Order of two Bloch levels at Γ in a rhombohedral lattice with space group R3̄m

A particle in the infinite continuum has H = −∇² + V, with

V = −0.5 C₁ + 0.5 C₂
C₁ = cos(x + z) + cos(y − z) + cos(x − y − z)
C₂ = cos(2x − y) + cos(x − 2y) + cos(x + y)

The coordinates are the phases bᵢ·r of the conventional cell's reciprocal basis, so ∇² = ∂x² + ∂x∂y + ∂y² + 0.75∂z², with energies in units of ħ²b₁²/2m. Reciprocal vectors G = (h, j, l) have integer entries with j + l − h divisible by 3, and |G|² = h² + hj + j² + 0.75l².

At Bloch vector k = (0, 0, 0), sector A is even under (x, y, z) → (−x, −y, −z), and odd under (−x + y, y, z). Sector B is even under (x − y, −y, −z), and odd under (−x + y, y, z). Bound their lowest levels, E_A and E_B, and Δ = E_B − E_A.

Bounds are rounded outwards (lower ones down, upper ones up), and each term in a sum's upper bound is rounded up. Percentages, and bounds on Δ for this V, come from the printed numbers.

Term by term V ≥ −(0.5×3 + 0.5×3) = −3, and subdividing the cell proves V ≥ v = −1.01.

Sector A has symmetrized waves of kinetic energy 1.75, 3, 4, …, of which seven are needed.

function | kinetic energy t | mean square
f₁ = cos(x + z) − cos(x − y − z) | 1.75 | 1
f₂ = cos(x − 2y) − cos(x + y) | 3 | 1
f₃ = cos(x − 2z) − cos(x − y + 2z) | 4 | 1
f₄ = cos(2x − z) − cos(2x − 2y + z) | 4.75 | 1
f₅ = cos(2x + 2z) − cos(2x − 2y − 2z) | 7 | 1
f₆ = cos(3x − 2y − z) − cos(3x − y + z) | 7.75 | 1
f₇ = cos(2x − 3y − z) − cos(2x + y + z) | 7.75 | 1

C₁f₁ = −(1/2) f₂ − (1/2) f₃ + (1/2) f₅
C₂f₁ = −(1/2) f₁ − (1/2) f₄ − (1/2) f₆ − (1/2) f₇
Vf₁ = −0.25 f₁ + 0.25 f₂ + 0.25 f₃ − 0.25 f₄ − 0.25 f₅ − 0.25 f₆ − 0.25 f₇

So f₁ has energy θ = 1.75 − 0.25 = 1.5, and squared couplings (after normalization) w₂ = 0.25² = 0.0625, w₃ = 0.25² = 0.0625, w₄ = 0.25² = 0.0625, w₅ = 0.25² = 0.0625, w₆ = 0.25² = 0.0625 and w₇ = 0.25² = 0.0625. Orthogonal to f₁, H ≥ t + v ≥ 3 − 1.01 = 1.99. By the Schur complement, any E below 1.99 with Σ w/(t + v − E) ≤ θ − E is a lower bound. At E = 1.3 the sum is 0.0625/0.69 + 0.0625/1.69 + 0.0625/2.44 + 0.0625/4.69 + 0.125/5.44 ≤ 0.091 + 0.037 + 0.026 + 0.014 + 0.023 = 0.191, and θ − E = 0.2, so E_A ≥ 1.3. Temple's inequality, with variance Σw = 0.375 and the second level at least 1.99, gives 1.5 − 0.375/0.49 ≥ 0.73. V averages −0.25 in f₂, so f₁ + u f₂ has energy (1.5 + 0.5 u + 2.75 u²)/(1 + u²), and u = −0.19 gives E_A ≤ 1.46.

Sector B starts at t = 1.75, 3, 3, …, of which eight are needed.

function | t | mean square
g₁ = sin(x + z) + sin(x − y − z) | 1.75 | 1
g₂ = sin(2x − y) | 3 | 1/2
g₃ = sin(x − 2y) + sin(x + y) | 3 | 1
g₄ = sin(x − 2z) + sin(x − y + 2z) | 4 | 1
g₅ = sin(2x − z) + sin(2x − 2y + z) | 4.75 | 1
g₆ = sin(2x + 2z) + sin(2x − 2y − 2z) | 7 | 1
g₇ = sin(3x − 2y − z) + sin(3x − y + z) | 7.75 | 1
g₈ = sin(2x − 3y − z) + sin(2x + y + z) | 7.75 | 1

C₁g₁ = g₂ + (1/2) g₃ + (1/2) g₄ + (1/2) g₆
C₂g₁ = −(1/2) g₁ + (1/2) g₅ + (1/2) g₇ + (1/2) g₈
Vg₁ = −0.25 g₁ − 0.5 g₂ − 0.25 g₃ − 0.25 g₄ + 0.25 g₅ − 0.25 g₆ + 0.25 g₇ + 0.25 g₈

Here θ = 1.75 − 0.25 = 1.5, and w₂ = 0.5²/2 = 0.125, w₃ = 0.25² = 0.0625, w₄ = 0.25² = 0.0625, w₅ = 0.25² = 0.0625, w₆ = 0.25² = 0.0625, w₇ = 0.25² = 0.0625 and w₈ = 0.25² = 0.0625. E must stay below 3 − 1.01 = 1.99. At E = 1.17 the sum is 0.1875/0.82 + 0.0625/1.82 + 0.0625/2.57 + 0.0625/4.82 + 0.125/5.57 ≤ 0.229 + 0.035 + 0.025 + 0.013 + 0.023 = 0.325, and θ − E = 0.33, so E_B ≥ 1.17. Temple's inequality, with variance Σw = 0.5, gives 1.5 − 0.5/0.49 ≥ 0.47. V averages 0 in g₂, so g₁ + u g₂ has energy (1.5 − 0.5 u + 1.5 u²)/(1 + 0.5 u²), and u = 0.32 gives E_B ≤ 1.43.

So far −0.29 ≤ Δ ≤ 0.13, which leaves the order open. Now let P project on a sector's n functions of least kinetic energy, listed above or not. Ritz's upper bound ignores the rest. Schur's lower bound keeps the couplings to them, but lowers V to −1.01 among them. Aronszajn's lowers W = V + 1.01 ≥ 0 to WP(PWP)⁻¹PW, and also bounds the second level, which Temple's inequality needs.

sector | n | Ritz (upper) | Schur | Aronszajn | Temple | (upper − best lower)/splitting | time
A | 1 | 1.50 | 1.30 | 1.34 | 0.89 | 463% | 4 ms
A | 3 | 1.426 | 1.365 | 1.372 | 1.250 | 156% | 4 ms
A | 8 | 1.3838 | 1.3819 | 1.3820 | 1.3732 | 5.2% | 3 ms
A | 20 | 1.382293 | 1.382226 | 1.382227 | 1.381604 | 0.19% | 3 ms
A | 44 | 1.38223371 | 1.38223352 | 1.38223352 | 1.38223040 | 0.00055% | 4 ms
B | 1 | 1.50 | 1.17 | 1.25 | 0.47 | 724% | 2 ms
B | 3 | 1.399 | 1.324 | 1.332 | 1.183 | 194% | 2 ms
B | 9 | 1.3504 | 1.3471 | 1.3474 | 1.3296 | 8.7% | 2 ms
B | 22 | 1.347752 | 1.347694 | 1.347695 | 1.347021 | 0.17% | 3 ms
B | 50 | 1.34770037 | 1.34770025 | 1.34770025 | 1.34769779 | 0.00035% | 5 ms

Hence −0.03453346 ≤ Δ ≤ −0.03453315, and B is lower. Among all the levels at this k (uncertified), E_A is shared by bands 4 and 5 and E_B is shared by bands 2 and 3.

First-order perturbation theory gives Δ = 0, missing the splitting. Second order gives 1.5 − 0.0625/1.25 − 0.0625/2.25 − 0.0625/3 − 0.0625/5.25 − 0.125/6 ≈ 1.3687 for A, which is provably too low, by about 39% of |Δ|. For B it gives 1.5 − 0.1875/1.25 − 0.0625/2.25 − 0.0625/3 − 0.0625/5.25 − 0.125/6 ≈ 1.2687, which is provably too low, by about 229% of |Δ|.

By Hellmann–Feynman, ⟨C⟩ is a level's slope in that term's amplitude. The means in the converged states are uncertified, and the last column is proved.

term | mean in f₁ | in state A | in g₁ | in state B | Δ without the term
C₁ | 0 | 0.31 | 0 | 0.46 | [−0.000001, 0.000001]
C₂ | −1/2 | −0.63 | −1/2 | −0.55 | [−0.0930, −0.0929]